Rotational levels of ⁷⁴Ge³¹P up to J = 80

For the ²Σ⁺ state of ⁷⁴Ge³¹P, with electron spin ignored, let ρ = r/(2.067 Å) > 0 be the scaled bond length and z = 1 − 1/ρ. At rotational quantum number J, in cm⁻¹,

H_J = 0.1808(−d²/dρ² + J(J + 1)/ρ²) + V, V = 384200z² − 443000z³ − 702000z⁴ − 195000z⁵ + 27000000z⁶.

The constant B = 0.1808 belongs to the reduced mass 21.828 u. V was fitted to CCSD(T)/def2-TZVPP energies from 1.86 to 2.34 Å (rms error 2 cm⁻¹ about its unrounded minimum) and made to keep a single well outside that range; the rounded numbers define H_J.

Bound the lowest eigenvalue E(J) for J ≤ 80, and the rotational constant B₀ = 0.1808⟨1/ρ²⟩ of the J = 0 state. All claims are about this model, not about experiment.

Bounds, including the coefficients of linear ones, the range of B₀'s percentage change and any figure marked "at least", are rounded outwards (lower ones down, upper ones up). Gaps and percentages come from the printed numbers.

By Sturm's theorem V ≥ 309300(z − 0.00024)² − 0.1 for all z < 1. The right side is Kratzer's potential, 309300/ρ² − 618451.5/ρ + 309151.5. Its 1/ρ² term joins the centrifugal one, leaving a Coulomb problem at any J. With g = 309300/0.1808 = 1710730.09 and n = ½ + √(g + (J + ½)²),

E(J) ≥ 309300·0.99976²·(1 − g/n²) − 0.1.

At J = 0, n = 1308.448905 and E ≥ 236.1; at J = 80, n = 1310.923725 and E ≥ 1401.4. The curve 310000(z − 0.0005)² − 1, also under V and with its own g = 1714601.77, gives a lower bound β on the next level when n is raised by 1.

Trial functions ρ^p exp(−bρ) have rational moments. For J = 0 take p = 1454.9 and b = 1453, so that (2909.8 − k)⟨zᵏ⁺¹⟩ = (3.8 − 2k)⟨zᵏ⟩ + k⟨zᵏ⁻¹⟩ and ⟨z⟩ = 0.00131, ⟨z²⟩ = 0.000344593, ⟨z³⟩ = 8.75×10⁻⁷, ⟨z⁴⟩ = 3.55×10⁻⁷, ⟨z⁵⟩ = 6.91×10⁻¹⁰ and ⟨z⁶⟩ = 6.10×10⁻¹⁰. The kinetic energy is 0.1808·1453²/2908.8 = 131.225 and ⟨V⟩ = 132.392 − 0.387 − 0.249 − 0.0001 + 0.016. The sum ε, rounded up below, is an upper bound, and with the variance σ² Temple's lower bound is ε − σ²/(β − ε).

J | Kratzer's bound | p | b | ε | σ² | β | Temple's bound
0 | 236.1 | 1454.9 | 1453 | 263.00 | 47.9 | 707.3 | 262.88
20 | 311.9 | 1454.15 | 1452 | 338.75 | 48.0 | 782.9 | 338.64
40 | 531.9 | 1453 | 1450 | 558.63 | 48.3 | 1002.2 | 558.51
60 | 895.4 | 1451.4 | 1447 | 922.12 | 48.6 | 1364.7 | 922.00
80 | 1401.4 | 1449.3 | 1443 | 1428.40 | 49.0 | 1869.3 | 1428.28

At J = 80 the gap between the bounds, relative to the rotational energy 1165, is 2.3% with Kratzer's curve (200 ms) and 0.010% with Temple's (80 ms, given β). Mixing in the powers ρ^(p−2) to ρ^(p+2) gives [1428.360093, 1428.360123], or 2.6×10⁻⁶% (5 ms, given β, p and b), and with ρ^(p−4) to ρ^(p+4) the gap is 8.6×10⁻⁸% (7 ms). Those nine functions give 262.966252 ≤ E(0) ≤ 262.966253, 338.718460 ≤ E(20) ≤ 338.718461, 558.589742 ≤ E(40) ≤ 558.589743, 922.079888 ≤ E(60) ≤ 922.079889 and 1428.360117 ≤ E(80) ≤ 1428.360118.

H_J is linear in λ = J(J + 1), so E is a minimum of linear functions and concave in λ. It lies above the chord from λ = 0 to 6480, and below the line given by the J = 0 trial function, whose ⟨1/ρ²⟩ is 2906²/(2909.8·2908.8). For all 81 values of J at once,

262.966 + 0.179844λ ≤ E(J) ≤ 263 + 0.180391λ.

At J = 40 (λ = 1640) this reads 557.91016 ≤ E ≤ 558.84124. The chord loses 0.68 there, against 27 for Kratzer's curve.

B₀ is the slope at λ = 0, so it lies between the slopes of the chords on either side. The operator is just as well defined for the unphysical λ = ±¼. Thirteen functions give E ≥ 262.9211525919 at λ = −¼, E ≤ 262.9662521623 at 0 and E ≥ 263.0113517219 at ¼, so 0.180398238 ≤ B₀ ≤ 0.180398282. Zero-point motion thus changes the rotational constant of ⁷⁴Ge³¹P by −0.2223% to −0.2221%. Dunham's first-order estimate, with ω = 2√(0.1808·384200) and a₁ = −443000/384200 − 2, is B + 3B²(1 + a₁)/ω = 0.18039944, too high by at least 1.1×10⁻⁶.

Concavity also makes the rigid rotor E(0) + B₀λ an upper bound. Its certified excess, beside the usual centrifugal estimate (0.1808²/384200)λ², is:

J | excess | estimate
20 | [0.015050, 0.015072] | 0.0150085
40 | [0.229619, 0.229694] | 0.228837
60 | [1.14391, 1.14408] | 1.13973
80 | [3.58671, 3.58701] | 3.5726

At J = 80 the estimate is too low by at least 0.014.

Gaps and ratios use the printed bounds unless stated. Intermediate decimals and uncertified values are each rounded from full precision.